A four-state model of the dipole moment μ_z of CuCO⁺, bounded by hand

CuCO⁺ is linear, in the order Cu–C–O along z. It has Cu–C = 1.92 Å and C–O = 1.12 Å. Take the Coulomb Hamiltonian Ĥ of 6 electrons (36 more are frozen) in 9 orbitals: 4π⁴ 11σ² of Hartree–Fock (RHF) in def2-TZVP, and the span of their 6 most occupied MP2 natural virtuals. A is the dipole moment μ_z, Σqz over all charges q, about the centre of nuclear charge (in D).

Keep only the RHF determinant Φ and the normalized parts 4π 11σ → 12σ 6π of ĤΦ, 4π → 5π of AΦ and 4π² → 6π² of ĤΦ. In that order, rounding defines a finite model. With rows separated by semicolons, the energy above Φ's, in 0.01 Eh, is
H = [0, 36, 0, 36; 36, 422, 4, 42; 0, 4, 71, 7; 36, 42, 7, 483],
and A = −2.763 + 0.1B, with
B = [0, 0, 28, 0; 0, 34, 0, 0; 28, 0, −46, 0; 0, 0, 0, 38].
Enclose ⟨B⟩ in the lowest eigenvector ψ of H, whose eigenvalue is E₀. Bounds are rounded outwards.

The bounds on s² and 2sΔ, and the second proof's energy U, are rounded up before they are used. Widths and the percentage come from the printed numbers.

Without its first row and column, H has Gershgorin discs that start at 422 − 4 − 42 = 376, 71 − 4 − 7 = 60 and 483 − 42 − 7 = 434. By interlacing, its second eigenvalue is at least β = 60. The discs of B give −74 ≤ B ≤ 38. A trial vector with mean energy U and variance σ² is within an angle of ψ whose sine s obeys s² ≤ σ²/(σ² + (β − U)²). If B has mean b and variance Δ² in it, splitting ψ along and across it gives b − 2sΔ − s²(b + 74) ≤ ⟨B⟩ ≤ b + 2sΔ + s²(38 − b).

Φ itself has U = b = 0, σ² = 36² + 36² = 2592 and Δ² = 28² = 784. So s² ≤ 2592/(2592 + 60²) ≈ 0.419, 2sΔ ≤ 36.3, and ⟨B⟩ lies in [−68, 53].

First-order perturbation theory gives (1, −36/422, 0/71, −36/483), and 20 times that rounds to v = (20, −2, 0, −1). Then v·v = 405, Hv = (−108, −166, −15, 153) and Bv = (0, −68, 560, −38), so U = −1981/405 ≈ −4.8914, σ² = 62854/405 − U² ≈ 131.27, b = 174/405 ≈ 0.430 and Δ² = 319668/405 − b² ≈ 789.1. So s² ≤ 131.27/(131.27 + 64.891²) ≈ 0.0303, 2sΔ ≤ 9.78, and ⟨B⟩ lies in [−12, 12].

Correcting each entry but the first by its residual over H_ii − U gives (20, −2 + 175.8/426.9, 15/75.9, −1 − 148.1/487.9), and 5 times that rounds to v = (100, −8, 1, −7). Then v·v = 10114, Hv = (−540, −66, −10, −110) and Bv = (28, −272, 2754, −266), so U = −52712/10114 ≈ −5.21179, σ² = 308156/10114 − U² ≈ 3.3056, b = 9592/10114 ≈ 0.948 and Δ² = 7730040/10114 − b² ≈ 763.4. So s² ≤ 3.3056/(3.3056 + 65.212²) ≈ 0.000777, 2sΔ ≤ 1.55, and ⟨B⟩ lies in [−0.7, 2.6].

A second proof needs no gap. If H + λB − L is positive, its mean in ψ gives λ⟨B⟩ ≥ L − E₀ ≥ L − U, with U = −5.2117 from the last v. Each L is just under the lowest eigenvalue of H + λB, found numerically, at the best of 12 round λ of each sign. For λ = 0.02 and L = −5.2036 that matrix is [5.2036, 36, 0.56, 36; 36, 427.8836, 4, 42; 0.56, 4, 75.2836, 7; 36, 42, 7, 488.9636]. Eliminating from the last row up, exactly but shown rounded, leaves [2.5531, 32.90775, 0.04462; 32.90775, 424.27597, 3.39873; 0.04462, 3.39873, 75.18339], then [2.55307, 32.90573; 32.90573, 424.12233], and finally 2.55307 − 32.90573²/424.12233 ≈ 6×10⁻⁵. All pivots are positive, so ⟨B⟩ ≥ (−5.2036 + 5.2117)/0.02 = 0.405.

For λ = −0.02 and L = −5.241 that matrix is [5.241, 36, −0.56, 36; 36, 426.561, 4, 42; −0.56, 4, 77.161, 7; 36, 42, 7, 487.481]. Eliminating from the last row up, exactly but shown rounded, leaves [2.58243, 32.89834, −1.07694; 32.89834, 422.9424, 3.3969; −1.07694, 3.3969, 77.06048], then [2.56738, 32.94581; 32.94581, 422.79266], and finally 2.56738 − 32.94581²/422.79266 ≈ 0.0001. All pivots are positive, so ⟨B⟩ ≤ (−5.241 + 5.2117)/(−0.02) = 1.465.

The second proof's interval is 3.1 times narrower than the first proof's best. Together they put ⟨B⟩ in [0.405, 1.465], and this model's ⟨A⟩ in [−2.7225, −2.6165] D. Diagonalization (uncertified) gives E₀ = −5.2183, a second eigenvalue of 70.9 against β = 60, and ⟨B⟩ = 0.936, of whose size the width is 113%. With all ¹A₁ states of these orbitals, ⟨A⟩ would be −2.99; the bounds cover neither the truncation nor the rounding.